Quantum Max Cut on a graph with 7 vertices and 11 edges

On 7 qubits, hᵢⱼ = (1 − SWAPᵢⱼ)/2 projects on a singlet. Bound the top eigenvalue λ of Σ hᵢⱼ over the 11 edges 1–2, 1–4, 2–3, 2–5, 3–4, 3–6, 3–7, 4–5, 5–6, 5–7, 6–7.

Bounds are rounded outwards (lower ones down, upper ones up). Percentages come from the printed bounds, and the share of λ that the matching achieves is rounded down.

Any state's score bounds λ from below. A maximum cut, {1,3,5} | {2,4,6,7}, misses 6–7, and scores 10/2 as a product state. Singlets on the matching 1–4, 3–7, 5–6 leave 1/4 on the other edges, and score 3 + 8/4 = 5.

From above, a star of d edges has Σh ≤ (d+1)/2, so the positive parts of 2⟨h⟩ − 1 form a fractional matching. Its dual, yᵢ + yⱼ ≥ 1 with y = 1/2 on every vertex, gives λ ≤ (11 + 3.5)/2 = 7.25.

Squares of Hermitian operators are nonnegative, and expand by h² = h and {hᵢⱼ, hᵢₖ} = (hᵢⱼ + hᵢₖ − hⱼₖ)/2. Images are under the 8 symmetries generated by (2 4), (6 7) and (3 5).
  (3 − 2(h₁₂ + h₁₄))² = 9 − 6(h₁₂ + h₁₄) − 2h₂₄, weight 16
  (7 − 4h₁₂ − 3(h₂₃ + h₂₅))² = 49 − 28h₁₂ − 22.5(h₂₃ + h₂₅) − 6(h₁₃ + h₁₅) − 4.5h₃₅, weight 6, 2 images
  (6 − 2(h₂₃ + h₃₄) − 3(h₃₆ + h₃₇))² = 36 − 12(h₂₃ + h₃₄) − 16.5(h₃₆ + h₃₇) − 2h₂₄ − 3(h₂₆ + h₂₇ + h₄₆ + h₄₇) − 4.5h₆₇, weight 11, 2 images
  (3 − 2(h₃₆ + h₃₇ + h₆₇))² = 9 − 6(h₃₆ + h₃₇ + h₆₇), weight 14, 2 images
The weighted sum is ≥ 0, with constant 16×9 + 2×6×49 + 2×11×36 + 2×14×9 = 1776. Dropping non-edges, each coefficient of −h should reach 267:
  1–2, 1–4: 16×6 + 6×28 = 264, short by 3 each
  2–3, 2–5, 3–4, 4–5: 6×22.5 + 11×12 = 267
  3–6, 3–7, 5–6, 5–7: 11×16.5 + 14×6 = 265.5, short by 1.5 each
  6–7: 2×11×4.5 + 2×14×6 = 267
Since h ≤ 1, λ ≤ (1776 + 12)/267 < 6.6967.

Diagonalization certifies 6.38294 ≤ λ ≤ 6.38295. Measured from the lower end, the stars are 14% off and these squares 4.9%. At level k of a hierarchy, a semidefinite program finds the best sum of squares of degree-k polynomials in Paulis or swaps:
  Pauli level 1 (9 moments): λ ≤ 9.5001, 49% off
  swap level 1 (36 moments): λ ≤ 6.4455, 0.98% off
  Pauli level 2 (36 moments): λ ≤ 6.3969, 0.22% off
  swap level 2 (59 moments, 0.3 s): λ ≤ 6.38295, <0.001% off

Uncertified ⟨h⟩ at swap level 1 (in brackets, the top eigenstate), for one edge of each symmetry class: 0.73 (0.72) on 1–2, 0.60 (0.59) on 2–3, 0.60 (0.64) on 3–6, 0.17 (0.00) on 6–7. The relaxation puts 7.598 on the 21 pairs within {1…7}, where a total spin ≥ 1/2 allows (7 − 1)(7 + 3)/8 = 7.5. That constraint alone gives 6.4026, closing 69% of the gap.

Total spin 7/2 scores 0. For each lower total spin S, the top eigenvalue, and its bound from swap level 1 with ⟨hS²⟩ = S(S+1)⟨h⟩ imposed:
  S = 5/2, irrep [6,1], dimension 7 − 1 = 6: x/2 ≈ 3.162, where x³ − 11x² + 34x − 28 = 0; bound 3.162
  S = 3/2, irrep [5,2], dimension 21 − 7 = 14: 5.305; bound 5.310
  S = 1/2, irrep [4,3], dimension 35 − 21 = 14: x/2 ≈ 6.383, where x⁴ − 34x³ + 415x² − 2146x + 3940 = 0; bound 6.386
Only S = 1/2 has a bound reaching λ.

By the printed squares alone, the matching achieves 5/6.6967 ≥ 74.6% of λ.